Bound states of a network with seven attractive vertices and three leads

The wires are AB, AD, GH, HI, HJ, KN of length 1; CE, EF, EL, IK, JK of length 2; AC, CF, DG, IL, KM of length 3. Half-infinite leads start at D, K and N. A continuous ψ has the energy ∫ψ′² + Σαψ(vertex)², with α = −1 at D, G, H, J, K, L and N; α = 0 at A, C, I and M; α = 2 at B, E and F. Count the levels λ = −κ² below the continuum, and bound them.

Bounds on λ and κ are rounded outwards (lower ones down, upper ones up), and for the supersolution κ coth κℓ is rounded down and κ/sinh κℓ up. Percentages and factors come from the printed bounds, and are rounded up.

For given vertex values, named after the vertices, the least energy is approached with ψ linear on the wires and nearly constant on the leads:

7A²/3 + 3B² + 7C²/6 + D²/3 + 7E²/2 + 17F²/6 + G²/3 + 2H² + 11I²/6 + J²/2 + 4K²/3 − L²/6 + M²/3 − 2AB − 2AC/3 − 2AD − CE − 2CF/3 − 2DG/3 − EF − EL − 2GH − 2HI − 2HJ − IK − 2IL/3 − JK − 2KM/3 − 2KN
= 3(B − A/3)² + (1/3)(M − K)² + 2(A − C/6 − D/2)² − (1/6)(D + C + 2G)² + (17/6)(F − 2C/17 − 3E/17)² + (379/306)(C − 171E/379 + 102G/379)² + (2395/758)(E + 114G/2395 − 379L/2395)² + (2163/2395)(G − 2395H/2163 + 19L/721)² + (1/2)(J − 2H − K)² − (533/2163)(L − 57H/533 + 721I/533)² − (1766/1599)(H + 828I/883 + 1599K/1766)² + (5749/1766)(I + 773K/5749)² + (15483/11498)(K − 11498N/15483)² − (11498/15483)N².

With four negative squares, there are exactly four negative levels.

Cutting every wire at its midpoint lowers all levels, and forcing ψ = 0 at a vertex's neighbours raises the lowest. Either way, each attractive vertex is left at the centre of a star, whose κ solves one equation.

vertex | cut star | pinned star
D | κ[1 + tanh(κ/2) + tanh(3κ/2)] = 1, κ ≤ 0.524 | unbound: Σ1/ℓ = 4/3 ≥ 1
G | κ[tanh(κ/2) + tanh(3κ/2)] = 1, κ ≤ 0.816 | unbound: Σ1/ℓ = 4/3 ≥ 1
H | κ[3 tanh(κ/2)] = 1, κ ≤ 0.84 | unbound: Σ1/ℓ = 3 ≥ 1
J | κ[tanh(κ/2) + tanh(κ)] = 1, κ ≤ 0.888 | unbound: Σ1/ℓ = 3/2 ≥ 1
K | κ[1 + tanh(κ/2) + 2 tanh(κ) + tanh(3κ/2)] = 1, κ ≤ 0.401 | unbound: Σ1/ℓ = 7/3 ≥ 1
L | κ[tanh(κ) + tanh(3κ/2)] = 1, κ ≤ 0.714 | κ[coth(2κ) + coth(3κ)] = 1, κ ≥ 0.323
N | κ[1 + tanh(κ/2)] = 1, κ ≤ 0.739 | unbound: Σ1/ℓ = 1 ≥ 1

So −0.789 ≤ λ₁ ≤ −0.104.

For given vertex values, the least energy plus κ²∫ψ² is a quadratic form. Its matrix Q has the diagonal α + κ×(leads) + Σκ coth κℓ and the off-diagonals −κ/sinh κℓ. At κ = 0.69, (κ coth κℓ, κ/sinh κℓ) is (1.153, 0.925) for ℓ = 1; (0.783, 0.371) for ℓ = 2; (0.712, 0.177) for ℓ = 3. Rounded down and applied to (3, 1, 1, 8, 1, 1, 50, 45, 19, 50, 13, 8, 4, 15), Q gives

A: 3.018×3 − 0.925×(1 + 8) − 0.177×1 = 0.552
B: 3.153×1 − 0.925×3 = 0.378
C: 2.207×1 − 0.177×(3 + 1) − 0.371×1 = 1.128
D: 1.555×8 − 0.925×3 − 0.177×50 = 0.815
E: 4.349×1 − 0.371×(1 + 1 + 8) = 0.639
F: 3.495×1 − 0.177×1 − 0.371×1 = 2.947
G: 0.865×50 − 0.177×8 − 0.925×45 = 0.209
H: 2.459×45 − 0.925×(50 + 19 + 50) = 0.58
I: 2.648×19 − 0.925×45 − 0.371×13 − 0.177×8 = 2.448
J: 0.936×50 − 0.925×45 − 0.371×13 = 0.352
K: 3.121×13 − 0.371×(19 + 50) − 0.177×4 − 0.925×15 = 0.391
L: 0.495×8 − 0.371×1 − 0.177×19 = 0.226
M: 0.712×4 − 0.177×13 = 0.547
N: 0.843×15 − 0.925×13 = 0.62

Such a positive vector with no negative row (a supersolution) makes Q positive semidefinite, so λ₁ ≥ −0.4761. In general Q has one negative pivot for each level below −κ². Take the pivots from A to N.

At κ = 0.68 they are 3.00, 2.86, 2.17, 1.22, 4.26, 3.43, 0.826, 1.41, 2.02, 0.132, 1.22, 0.362, 0.674, 0.0012, and at 0.679 the negative one is N's −0.075, so −0.4624 ≤ λ₁ ≤ −0.4610.
At κ = 0.413 they are 2.60, 2.69, 1.56, 0.538, 3.70, 2.98, 0.418, −0.093, 12.3, 2.44, 2.16, 0.018, 0.457, 0.00075, and at 0.412 the negative ones are H's −0.10 and N's −0.0020, so −0.17057 ≤ λ₂ ≤ −0.16974.
At κ = 0.4 they are 2.59, 2.69, 1.53, 0.507, 3.67, 2.96, 0.394, −0.248, 5.95, 2.02, 2.09, 0.00013, 0.444, −0.066, and at 0.399 the negative ones are H's −0.26, L's −0.0012 and N's −0.034, so −0.16000 ≤ λ₃ ≤ −0.15920.
At κ = 0.154 they are 2.37, 2.59, 1.18, 0.012, 2.98, 2.38, −10.4, 2.12, 1.41, −0.10, 5.68, −0.234, 0.341, 0.0061, and at 0.153 the negative ones are G's −13, J's −0.11, L's −0.23 and N's −0.0057, so −0.02372 ≤ λ₄ ≤ −0.02340.

Against those upper bounds, κ² of the deepest cut stars overstates the binding energies by at most 72%, a factor of 4.2, a factor of 4.2 and a factor of 24, and the supersolution, with κ set just above the numerical ground state's, overstates the first by at most 3.3%.